# Squares that vanish on the high-spin state: the three half-filled orbitals of CrSi⁻ at 1.95 Å, taken as a quartet

CrSi⁻, with its nuclei 1.95 Å apart along z. We keep 3 electrons in 3 localized ROHF/def2-SVP orbitals of the quartet, and freeze the other 36. Half filled in the mean field: 1 = dxy(Cr), 2 = dx²−y²(Cr), 3 = π′(Cr–Si).

H = Σ h_pq E_pq + ½ Σ (pq|rs) (E_pq E_rs − δ_qr E_ps), where E_pq = a†_p↑ a_q↑ + a†_p↓ a_q↓. It is defined by these rounded integrals, in millihartree, with h_pq = h_qp and (pq|rs) = (qp|rs) = (rs|pq). Any others are zero.
h11 = −1386, h22 = −1385, h33 = −764
(11|11) = 790, (11|22) = 756, (11|33) = 335, (22|22) = 790, (22|33) = 335, (33|33) = 343
(12|12) = 17, (13|13) = 7, (23|23) = 7

Proved bounds are rounded outwards. Means, estimates and other approximate numbers below are rounded one at a time, so a list of them can miss its exact total in the last digit, and one that shows as zero may just be small.

The determinant |↑↑↑⟩, with every spin up, is the only one with its spin, so it is an exact eigenstate. Its energy is E₀ = −1386 − 1385 − 764 + 756 + 335 + 335 − 17 − 7 − 7 = −2140. Is it the lowest state of 3 electrons, and by how much? The aim is to decide that by writing H − E₀ as a sum of squares |A|² = A†A with nothing left over.

Diagonalizing in floating point finds no lower state, so try to prove that there is none.

## Which squares can appear

The squares must add up to zero in this state, so each A must annihilate it. Write E12 for E_pq with p = 1 and q = 2, n1 = E11 and T12 = E12 + E21. The state has no singlet pair to remove and no room to add one, so P_pp = a_p↓ a_p↑ and P_pq = a_q↓ a_p↑ + a_p↓ a_q↑ annihilate it, and so do their adjoints. No electron can move either, so E_pq − δ_pq annihilates it too. Operators that remove a triplet pair don't, so the repulsion of triplet pairs has to be disposed of in some other way. Between the pairs pq and rs it is (pr|qs) − (ps|qr), with the lower triangle
12: 739
13: 0, 328
23: 0, 0, 328

## Cancelling the triplet repulsion

Each electron has two partners, so for any symmetric matrix λ we may subtract λ(1) + λ(2) from the repulsion of every pair if we add 2 λ to h. With three orbitals, λ has just as many elements as the triplet matrix, and cancels it exactly. The diagonal needs λ_pp + λ_qq = (pp|qq) − (pq|pq), and the rest λ_pq = (pq|rr) − (pr|rq), where r is the third orbital:
λ11 = 369.5, λ22 = 369.5, λ33 = −41.5

What remains is H − E₀ = Σ M_xy P_x†P_y + f. Between the pairs pq and rs, M is half of (pr|qs) + (ps|qr) for the shifted repulsion:
P11: 51
P22: 17, 51
P33: 7, 7, 426
P12: 0, 0, 0, 17
P13: 0, 0, 0, 0, 7
P23: 0, 0, 0, 0, 0, 7
The one-electron part f vanishes in the high-spin state. With its highest level taken as zero, it is
f = 202 − n1 − 201 n3

## Paying for the one-electron part

Let N_s = Σ |P_pp|² + ½ Σ_{p<q} |P_pq|² count the singlet pairs. It equals (3.75 − S(S + 1))/2 for total spin S, and so does the same sum for the adjoints. Call the margin of a matrix the largest γ for which its quadratic form is still a sum of squares after subtracting γ N_s. It is the lowest eigenvalue between normalized pairs, which we round down and check exactly. M has the margin 14, but f favours pairing the electrons in its lowest eigenvectors, and has to be paid for first.

The squares of the adjoints supply one-electron terms. For different p, q and r,
P_pp P_pp† − P_pp† P_pp = 1 − n_p
P_pq P_pq† − P_pq† P_pq = 2 − n_p − n_q
P_pq P_pp† − P_pp† P_pq = −E_pq
P_rq P_rp† − P_rp† P_rq = −E_pq
So look for a symmetric Q with Σ Q_xy (P_y P_x† − P_x† P_y) = f, up to a multiple of the fixed number of electrons. Then what remains is Σ Q_xy P_y P_x† + Σ (M − Q)_xy P_x†P_y. The simplest solution pays for each level with its own P_pp, and for each hop with the P_pp of the lower of its two orbitals:
Q(P11, P11) = 1, Q(P33, P33) = 201
Q has the margin 0 and M − Q has 14, so H − E₀ ≥ 14 N_s.

There are more unknowns than equations, so the other pairs can share the load. A numerical search for the largest total margin reaches about 14.0 (computed, not proved), and its rounded Q gains nothing over the simplest solution, so we keep the simplest one.

## Result

So it is proved that the multiplet with S = 3/2 is the only ground state of this Hamiltonian, as Hund's first rule would suggest, with the energy −2140 exactly, and that every other spin lies above it by at least the amount in the table. Only these orbitals take part, and they were optimized for one spin, so this doesn't settle the molecule's own spin.
The last column comes from diagonalizing in floating point, and isn't part of the proof.

| S | N_s | lower bound on its energy minus E₀ | computed |
| --- | --- | --- | --- |
| 1/2 | 1.5 | 21 | 21.0 |

# The same method for the three half-filled orbitals of CrSi⁻ at 2.60 Å, taken as a quartet

CrSi⁻, with its nuclei 2.60 Å apart along z. We keep 3 electrons in 3 localized ROHF/def2-SVP orbitals of the quartet, and freeze the other 36. Half filled in the mean field: 1 = dxy(Cr), 2 = dx²−y²(Cr), 3 = p′(Si).

H = Σ h_pq E_pq + ½ Σ (pq|rs) (E_pq E_rs − δ_qr E_ps), where E_pq = a†_p↑ a_q↑ + a†_p↓ a_q↓. It is defined by these rounded integrals, in millihartree, with h_pq = h_qp and (pq|rs) = (qp|rs) = (rs|pq). Any others are zero.
h11 = −1343, h22 = −1343, h33 = −492
(11|11) = 803, (11|22) = 769, (11|33) = 214, (22|22) = 803, (22|33) = 214, (33|33) = 321
(12|12) = 17, (13|13) = 1, (23|23) = 1

The determinant |↑↑↑⟩, with every spin up, is the only one with its spin, so it is an exact eigenstate. Its energy is E₀ = −1343 − 1343 − 492 + 769 + 214 + 214 − 17 − 1 − 1 = −2000. Is it the lowest state of 3 electrons, and by how much? The aim is to decide that by writing H − E₀ as a sum of squares |A|² = A†A with nothing left over.

Diagonalizing in floating point finds no lower state, so try to prove that there is none.

## Which squares can appear

The state has no singlet pair to remove and no room to add one, so P_pp = a_p↓ a_p↑ and P_pq = a_q↓ a_p↑ + a_p↓ a_q↑ annihilate it, and so do their adjoints. Operators that remove a triplet pair don't, so the repulsion of triplet pairs has to be disposed of in some other way. Between the pairs pq and rs it is (pr|qs) − (ps|qr), with the lower triangle
12: 752
13: 0, 213
23: 0, 0, 213

## Cancelling the triplet repulsion

Each electron has two partners, so for any symmetric matrix λ we may subtract λ(1) + λ(2) from the repulsion of every pair if we add 2 λ to h. The diagonal needs λ_pp + λ_qq = (pp|qq) − (pq|pq), and the rest λ_pq = (pq|rr) − (pr|rq), where r is the third orbital:
λ11 = 376, λ22 = 376, λ33 = −163

What remains is H − E₀ = Σ M_xy P_x†P_y + f. Between the pairs pq and rs, M is half of (pr|qs) + (ps|qr) for the shifted repulsion:
P11: 51
P22: 17, 51
P33: 1, 1, 647
P12: 0, 0, 0, 17
P13: 0, 0, 0, 0, 1
P23: 0, 0, 0, 0, 0, 1
The one-electron part f vanishes in the high-spin state. With its highest level taken as zero, it is
f = 227 − 227 n3

## Paying for the one-electron part

Let N_s = Σ |P_pp|² + ½ Σ_{p<q} |P_pq|² count the singlet pairs. It equals (3.75 − S(S + 1))/2 for total spin S, and so does the same sum for the adjoints. M has the margin 2, but f favours pairing the electrons in its lowest eigenvectors, and has to be paid for first.

The simplest solution pays for each level with its own P_pp, and for each hop with the P_pp of the lower of its two orbitals:
Q(P33, P33) = 227
Q has the margin 0 and M − Q has 2, so H − E₀ ≥ 2 N_s.

A numerical search for the largest total margin reaches about 2.0 (computed, not proved), and its rounded Q gains nothing over the simplest solution, so we keep the simplest one.

## Result

So it is proved that the multiplet with S = 3/2 is the only ground state of this Hamiltonian, as Hund's first rule would suggest, with the energy −2000 exactly, and that every other spin lies above it by at least the amount in the table. Only these orbitals take part, and they were optimized for one spin, so this doesn't settle the molecule's own spin.
The last column comes from diagonalizing in floating point, and isn't part of the proof.

| S | N_s | lower bound on its energy minus E₀ | computed |
| --- | --- | --- | --- |
| 1/2 | 1.5 | 3 | 3.0 |

# The same method for the three half-filled orbitals of CrSi⁻ at 4.40 Å, taken as a quartet

CrSi⁻, with its nuclei 4.40 Å apart along z. We keep 3 electrons in 3 localized ROHF/def2-SVP orbitals of the quartet, and freeze the other 36. Half filled in the mean field: 1 = px(Si), 2 = pz(Si), 3 = py(Si).

H = Σ h_pq E_pq + ½ Σ (pq|rs) (E_pq E_rs − δ_qr E_ps), where E_pq = a†_p↑ a_q↑ + a†_p↓ a_q↓. It is defined by these rounded integrals, in millihartree, with h_pq = h_qp and (pq|rs) = (qp|rs) = (rs|pq). Any others are zero.
h11 = −609, h22 = −601, h33 = −609
(11|11) = 340, (11|22) = 294, (11|33) = 301, (22|22) = 323, (22|33) = 294, (33|33) = 340
(12|12) = 18, (13|13) = 19, (23|23) = 18

The determinant |↑↑↑⟩, with every spin up, is the only one with its spin, so it is an exact eigenstate. Its energy is E₀ = −609 − 601 − 609 + 294 + 301 + 294 − 18 − 19 − 18 = −985. Is it the lowest state of 3 electrons, and by how much? The aim is to decide that by writing H − E₀ as a sum of squares |A|² = A†A with nothing left over.

Diagonalizing in floating point finds no lower state, so try to prove that there is none.

## Which squares can appear

The state has no singlet pair to remove and no room to add one, so P_pp = a_p↓ a_p↑ and P_pq = a_q↓ a_p↑ + a_p↓ a_q↑ annihilate it, and so do their adjoints. Operators that remove a triplet pair don't, so the repulsion of triplet pairs has to be disposed of in some other way. Between the pairs pq and rs it is (pr|qs) − (ps|qr), with the lower triangle
12: 276
13: 0, 282
23: 0, 0, 276

## Cancelling the triplet repulsion

Each electron has two partners, so for any symmetric matrix λ we may subtract λ(1) + λ(2) from the repulsion of every pair if we add 2 λ to h. The diagonal needs λ_pp + λ_qq = (pp|qq) − (pq|pq), and the rest λ_pq = (pq|rr) − (pr|rq), where r is the third orbital:
λ11 = 141, λ22 = 135, λ33 = 141

What remains is H − E₀ = Σ M_xy P_x†P_y + f. Between the pairs pq and rs, M is half of (pr|qs) + (ps|qr) for the shifted repulsion:
P11: 58
P22: 18, 53
P33: 19, 18, 58
P12: 0, 0, 0, 18
P13: 0, 0, 0, 0, 19
P23: 0, 0, 0, 0, 0, 18
The one-electron part f vanishes in the high-spin state. With its highest level taken as zero, it is
f = 4 − 4 n2

## Paying for the one-electron part

Let N_s = Σ |P_pp|² + ½ Σ_{p<q} |P_pq|² count the singlet pairs. It equals (3.75 − S(S + 1))/2 for total spin S, and so does the same sum for the adjoints. M has the margin 36, but f favours pairing the electrons in its lowest eigenvectors, and has to be paid for first.

The simplest solution pays for each level with its own P_pp, and for each hop with the P_pp of the lower of its two orbitals:
Q(P22, P22) = 4
Q has the margin 0 and M − Q has 33.9, so H − E₀ ≥ 33.9 N_s.

A numerical search for the largest total margin reaches about 35.8 (computed, not proved), and its rounded Q is
Q(P11, P11) = 4, Q(P22, P22) = 8, Q(P33, P33) = 4, Q(P11, P22) = 6, Q(P11, P33) = 4, Q(P22, P33) = 6
Q has the margin −0.5 and M − Q has 36, so H − E₀ ≥ 35.5 N_s.

## Result

So it is proved that the multiplet with S = 3/2 is the only ground state of this Hamiltonian, as Hund's first rule would suggest, with the energy −985 exactly, and that every other spin lies above it by at least the amount in the table. Only these orbitals take part, and they were optimized for one spin, so this doesn't settle the molecule's own spin.
The last column comes from diagonalizing in floating point, and isn't part of the proof.

| S | N_s | lower bound on its energy minus E₀ | computed |
| --- | --- | --- | --- |
| 1/2 | 1.5 | 53.25 | 54.0 |

# The same method for the three half-filled orbitals of VH₂, taken as a quartet

VH₂, linear at the metal. Bond lengths in Å: V–H2, V–H3 1.68. We keep 3 electrons in 3 localized ROHF/def2-SVP orbitals of the quartet, and freeze the other 22. Half filled in the mean field: 1 = d(V), 2 = d′(V), 3 = sd(V).

H = Σ h_pq E_pq + ½ Σ (pq|rs) (E_pq E_rs − δ_qr E_ps), where E_pq = a†_p↑ a_q↑ + a†_p↓ a_q↓. It is defined by these rounded integrals, in millihartree, with h_pq = h_qp and (pq|rs) = (qp|rs) = (rs|pq). Any others are zero.
h11 = −1770, h22 = −1770, h33 = −1613
(11|11) = 745, (11|22) = 692, (11|33) = 615, (22|22) = 745, (22|33) = 615, (33|33) = 593
(12|12) = 27, (13|13) = 27, (23|23) = 27
(11|23) = 1, (22|23) = −1
(12|13) = 1

The determinant |↑↑↑⟩, with every spin up, is the only one with its spin, so it is an exact eigenstate. Its energy is E₀ = −1770 − 1770 − 1613 + 692 + 615 + 615 − 27 − 27 − 27 = −3312. Is it the lowest state of 3 electrons, and by how much? The aim is to decide that by writing H − E₀ as a sum of squares |A|² = A†A with nothing left over.

Diagonalizing in floating point finds no lower state, so try to prove that there is none.

## Which squares can appear

The state has no singlet pair to remove and no room to add one, so P_pp = a_p↓ a_p↑ and P_pq = a_q↓ a_p↑ + a_p↓ a_q↑ annihilate it, and so do their adjoints. Operators that remove a triplet pair don't, so the repulsion of triplet pairs has to be disposed of in some other way. Between the pairs pq and rs it is (pr|qs) − (ps|qr), with the lower triangle
12: 665
13: 0, 588
23: 0, 0, 588

## Cancelling the triplet repulsion

Each electron has two partners, so for any symmetric matrix λ we may subtract λ(1) + λ(2) from the repulsion of every pair if we add 2 λ to h. The diagonal needs λ_pp + λ_qq = (pp|qq) − (pq|pq), and the rest λ_pq = (pq|rr) − (pr|rq), where r is the third orbital:
λ11 = 332.5, λ22 = 332.5, λ33 = 255.5

What remains is H − E₀ = Σ M_xy P_x†P_y + f. Between the pairs pq and rs, M is half of (pr|qs) + (ps|qr) for the shifted repulsion:
P11: 80
P22: 27, 80
P33: 27, 27, 82
P12: 0, 0, 0, 27
P13: 0, 0, 0, 1, 27
P23: 1, −1, 0, 0, 0, 27
The one-electron part f vanishes in the high-spin state. With its highest level taken as zero, it is
f = 6 − 3 n1 − 3 n2

## Paying for the one-electron part

Let N_s = Σ |P_pp|² + ½ Σ_{p<q} |P_pq|² count the singlet pairs. It equals (3.75 − S(S + 1))/2 for total spin S, and so does the same sum for the adjoints. M has the margin 51.4, but f favours pairing the electrons in its lowest eigenvectors, and has to be paid for first.

The simplest solution pays for each level with its own P_pp, and for each hop with the P_pp of the lower of its two orbitals:
Q(P11, P11) = 3, Q(P22, P22) = 3
Q has the margin 0 and M − Q has 49.1, so H − E₀ ≥ 49.1 N_s.

A numerical search for the largest total margin reaches about 51.4 (computed, not proved), and its rounded Q gains only 1.6 over the simplest solution, so we keep the simplest one.

## Result

So it is proved that the multiplet with S = 3/2 is the only ground state of this Hamiltonian, as Hund's first rule would suggest, with the energy −3312 exactly, and that every other spin lies above it by at least the amount in the table. Only these orbitals take part, and they were optimized for one spin, so this doesn't settle the molecule's own spin.
The last column comes from diagonalizing in floating point, and isn't part of the proof.

| S | N_s | lower bound on its energy minus E₀ | computed |
| --- | --- | --- | --- |
| 1/2 | 1.5 | 73.65 | 78.3 |

# The same method for the three half-filled orbitals of VH₂ with its V–H2 and V–H3 bonds stretched to 1.95 Å, taken as a quartet

VH₂, linear at the metal, with its V–H2 and V–H3 bonds stretched from 1.68 to 1.95 Å. It lies along z. We keep 3 electrons in 3 localized ROHF/def2-SVP orbitals of the quartet, and freeze the other 22. Half filled in the mean field: 1 = d(V), 2 = d′(V), 3 = dz²(V).

H = Σ h_pq E_pq + ½ Σ (pq|rs) (E_pq E_rs − δ_qr E_ps), where E_pq = a†_p↑ a_q↑ + a†_p↓ a_q↓. It is defined by these rounded integrals, in millihartree, with h_pq = h_qp and (pq|rs) = (qp|rs) = (rs|pq). Any others are zero.
h11 = −1821, h22 = −1821, h33 = −1727
(11|11) = 747, (11|22) = 696, (11|33) = 650, (22|22) = 747, (22|33) = 650, (33|33) = 664
(12|12) = 26, (13|13) = 29, (23|23) = 29

The determinant |↑↑↑⟩, with every spin up, is the only one with its spin, so it is an exact eigenstate. Its energy is E₀ = −1821 − 1821 − 1727 + 696 + 650 + 650 − 26 − 29 − 29 = −3457. Is it the lowest state of 3 electrons, and by how much? The aim is to decide that by writing H − E₀ as a sum of squares |A|² = A†A with nothing left over.

Diagonalizing in floating point finds no lower state, so try to prove that there is none.

## Which squares can appear

The state has no singlet pair to remove and no room to add one, so P_pp = a_p↓ a_p↑ and P_pq = a_q↓ a_p↑ + a_p↓ a_q↑ annihilate it, and so do their adjoints. Operators that remove a triplet pair don't, so the repulsion of triplet pairs has to be disposed of in some other way. Between the pairs pq and rs it is (pr|qs) − (ps|qr), with the lower triangle
12: 670
13: 0, 621
23: 0, 0, 621

## Cancelling the triplet repulsion

Each electron has two partners, so for any symmetric matrix λ we may subtract λ(1) + λ(2) from the repulsion of every pair if we add 2 λ to h. The diagonal needs λ_pp + λ_qq = (pp|qq) − (pq|pq), and the rest λ_pq = (pq|rr) − (pr|rq), where r is the third orbital:
λ11 = 335, λ22 = 335, λ33 = 286

What remains is H − E₀ = Σ M_xy P_x†P_y + f. Between the pairs pq and rs, M is half of (pr|qs) + (ps|qr) for the shifted repulsion:
P11: 77
P22: 26, 77
P33: 29, 29, 92
P12: 0, 0, 0, 26
P13: 0, 0, 0, 0, 29
P23: 0, 0, 0, 0, 0, 29
The one-electron part f vanishes in the high-spin state. With its highest level taken as zero, it is
f = 4 − 4 n3

## Paying for the one-electron part

Let N_s = Σ |P_pp|² + ½ Σ_{p<q} |P_pq|² count the singlet pairs. It equals (3.75 − S(S + 1))/2 for total spin S, and so does the same sum for the adjoints. M has the margin 51, but f favours pairing the electrons in its lowest eigenvectors, and has to be paid for first.

The simplest solution pays for each level with its own P_pp, and for each hop with the P_pp of the lower of its two orbitals:
Q(P33, P33) = 4
Q has the margin 0 and M − Q has 51, so H − E₀ ≥ 51 N_s.

A numerical search for the largest total margin reaches about 51.0 (computed, not proved), and its rounded Q gains nothing over the simplest solution, so we keep the simplest one.

## Result

So it is proved that the multiplet with S = 3/2 is the only ground state of this Hamiltonian, as Hund's first rule would suggest, with the energy −3457 exactly, and that every other spin lies above it by at least the amount in the table. Only these orbitals take part, and they were optimized for one spin, so this doesn't settle the molecule's own spin.
The last column comes from diagonalizing in floating point, and isn't part of the proof.

| S | N_s | lower bound on its energy minus E₀ | computed |
| --- | --- | --- | --- |
| 1/2 | 1.5 | 76.5 | 80.0 |

# The same method for the three half-filled orbitals of VH₂ with its V–H2 and V–H3 bonds stretched to 3.85 Å, taken as a quartet

VH₂, linear at the metal, with its V–H2 and V–H3 bonds stretched from 1.68 to 3.85 Å. It lies along z. We keep 3 electrons in 3 localized ROHF/def2-SVP orbitals of the quartet, and freeze the other 22. Half filled in the mean field: 1 = d(V), 2 = d′(V), 3 = dz²(V).

H = Σ h_pq E_pq + ½ Σ (pq|rs) (E_pq E_rs − δ_qr E_ps), where E_pq = a†_p↑ a_q↑ + a†_p↓ a_q↓. It is defined by these rounded integrals, in millihartree, with h_pq = h_qp and (pq|rs) = (qp|rs) = (rs|pq). Any others are zero.
h11 = −1971, h22 = −1971, h33 = −1968
(11|11) = 755, (11|22) = 698, (11|33) = 696, (22|22) = 755, (22|33) = 696, (33|33) = 757
(12|12) = 28, (13|13) = 30, (23|23) = 30

The determinant |↑↑↑⟩, with every spin up, is the only one with its spin, so it is an exact eigenstate. Its energy is E₀ = −1971 − 1971 − 1968 + 698 + 696 + 696 − 28 − 30 − 30 = −3908. Is it the lowest state of 3 electrons, and by how much? The aim is to decide that by writing H − E₀ as a sum of squares |A|² = A†A with nothing left over.

Diagonalizing in floating point finds no lower state, so try to prove that there is none.

## Which squares can appear

The state has no singlet pair to remove and no room to add one, so P_pp = a_p↓ a_p↑ and P_pq = a_q↓ a_p↑ + a_p↓ a_q↑ annihilate it, and so do their adjoints. Operators that remove a triplet pair don't, so the repulsion of triplet pairs has to be disposed of in some other way. Between the pairs pq and rs it is (pr|qs) − (ps|qr), with the lower triangle
12: 670
13: 0, 666
23: 0, 0, 666

## Cancelling the triplet repulsion

Each electron has two partners, so for any symmetric matrix λ we may subtract λ(1) + λ(2) from the repulsion of every pair if we add 2 λ to h. The diagonal needs λ_pp + λ_qq = (pp|qq) − (pq|pq), and the rest λ_pq = (pq|rr) − (pr|rq), where r is the third orbital:
λ11 = 335, λ22 = 335, λ33 = 331

What remains is H − E₀ = Σ M_xy P_x†P_y + f. Between the pairs pq and rs, M is half of (pr|qs) + (ps|qr) for the shifted repulsion:
P11: 85
P22: 28, 85
P33: 30, 30, 95
P12: 0, 0, 0, 28
P13: 0, 0, 0, 0, 30
P23: 0, 0, 0, 0, 0, 30
The one-electron part f vanishes in the high-spin state. With its highest level taken as zero, it is
f = 5 − 5 n3

## Paying for the one-electron part

Let N_s = Σ |P_pp|² + ½ Σ_{p<q} |P_pq|² count the singlet pairs. It equals (3.75 − S(S + 1))/2 for total spin S, and so does the same sum for the adjoints. M has the margin 56, but f favours pairing the electrons in its lowest eigenvectors, and has to be paid for first.

The simplest solution pays for each level with its own P_pp, and for each hop with the P_pp of the lower of its two orbitals:
Q(P33, P33) = 5
Q has the margin 0 and M − Q has 56, so H − E₀ ≥ 56 N_s.

A numerical search for the largest total margin reaches about 56.0 (computed, not proved), and its rounded Q gains nothing over the simplest solution, so we keep the simplest one.

## Result

So it is proved that the multiplet with S = 3/2 is the only ground state of this Hamiltonian, as Hund's first rule would suggest, with the energy −3908 exactly, and that every other spin lies above it by at least the amount in the table. Only these orbitals take part, and they were optimized for one spin, so this doesn't settle the molecule's own spin.
The last column comes from diagonalizing in floating point, and isn't part of the proof.

| S | N_s | lower bound on its energy minus E₀ | computed |
| --- | --- | --- | --- |
| 1/2 | 1.5 | 84 | 86.0 |